7 repelling beads joined by 11 springs

Classical beads a to g move in three dimensions. Each of the springs ab, ac, ae, bc, bd, cd, de, df, dg, ef, fg has the energy r²/2, and each of the 21 pairs of beads adds 1/r², r being their distance. Springs can cross. Enclose the lowest energy E₀.

Bounds are rounded outwards (lower ones down, upper ones up), the best c down, and energies in other dimensions up. Gaps come from the printed bounds.

For any w > 0, 1/r² ≥ m(w) − wr²/2 with m = √(2w), and equality at w = 2/r⁴. Giving each pair a weight w leaves Σ m(w) plus a quadratic form in the positions, with the matrix Ω = L − L(w), where L is the springs' graph Laplacian and L(w) that of the weights. So Ω ⪰ 0 proves E₀ ≥ Σ m(w).

Equal weights. The degrees are 3, 3, 3, 5, 3, 3, 2, and det(λ − L) = λ(λ − 4)(λ⁵ − 18λ⁴ + 122λ³ − 386λ² + 562λ − 294). Its lowest nonzero root, 1.1891, must cover the eigenvalue 7w of L(w), so w = 0.1698 (rounded down) and E₀ ≥ 12.23.

Paths. There are 11, 9, 1 pairs at graph distances D = 1, 2, 3. Try w = c/D⁴. By Cauchy–Schwarz a pair's r² is at most D times the sum of r² along a shortest path, so it loads each spring there by c/D³, shared equally among such paths. The eight heaviest loads, divided by c, are
bd cd: 1 + (17/6)/8 + (1/4)/27 = 1.3634
dg: 1 + (5/2)/8 + (3/4)/27 = 1.3403
ae: 1 + (7/3)/8 + (1/2)/27 = 1.3102
df: 1 + 2/8 = 1.25
de: 1 + (11/6)/8 + (1/4)/27 = 1.2384
ef: 1 + (3/2)/8 + (1/4)/27 = 1.1968
ab ac: 1 + (5/6)/8 + (1/4)/27 = 1.1134
fg: 1 + (1/2)/8 + (1/4)/27 = 1.0718
Loads up to 1 keep Ω ⪰ 0, so c ≈ 0.733. The unrounded c gives m ≈ 1.2112, 0.3028, 0.1346 and E₀ ≥ 16.18. Testing Ω directly allows c = 0.7896, for 16.79.

Free weights. E is convex in the Gram matrix of the beads, so its minimum in 6 dimensions is easy to find, and its unrounded distances give the best w, here rounded down.
pairs | D | r | w | m
ab ac | 1 | 1.252 | 0.814 | 1.2759
ae | 1 | 1.334 | 0.631 | 1.1234
bc | 1 | 1.148 | 1.14 | 1.5100
bd cd | 1 | 1.338 | 0.623 | 1.1162
de | 1 | 1.292 | 0.717 | 1.1975
df | 1 | 1.249 | 0.821 | 1.2814
dg | 1 | 1.316 | 0.667 | 1.1550
ef | 1 | 1.255 | 0.806 | 1.2696
fg | 1 | 1.206 | 0.946 | 1.3755
ad | 2 | 1.690 | 0.244 | 0.6986
af | 2 | 2.424 | 0.0579 | 0.3403
be ce | 2 | 1.891 | 0.156 | 0.5586
bf cf | 2 | 2.449 | 0.0556 | 0.3335
bg cg | 2 | 2.520 | 0.0495 | 0.3146
eg | 2 | 2.201 | 0.0851 | 0.4126
ag | 3 | 2.985 | 0.0252 | 0.2245
Ω has the diagonal 0.414, 0.162, 0.162, 1.305, 0.449, 0.258, 0.178, and exact elimination finds only the positive pivots 0.414, 0.08, 0.04, 0.100, 0.01, 0.005. So E₀ ≥ 17.786. Weights of 14 digits (<0.01 s) give 17.802213, and with the best of 150 descents in 3D,
17.802213 ≤ E₀ ≤ 17.802214.

Relative to the upper bound, the gap is 31% with equal weights, 9.1% with paths, 5.7% with the best c and under 0.0001% with free weights. The relaxed optimum spans 3 dimensions (numerically), with Σx² = 7.05, 2.60, 0.659 along its principal axes. The best energies found in 1D (24.6641) and in 2D (18.4099) obey the same bound.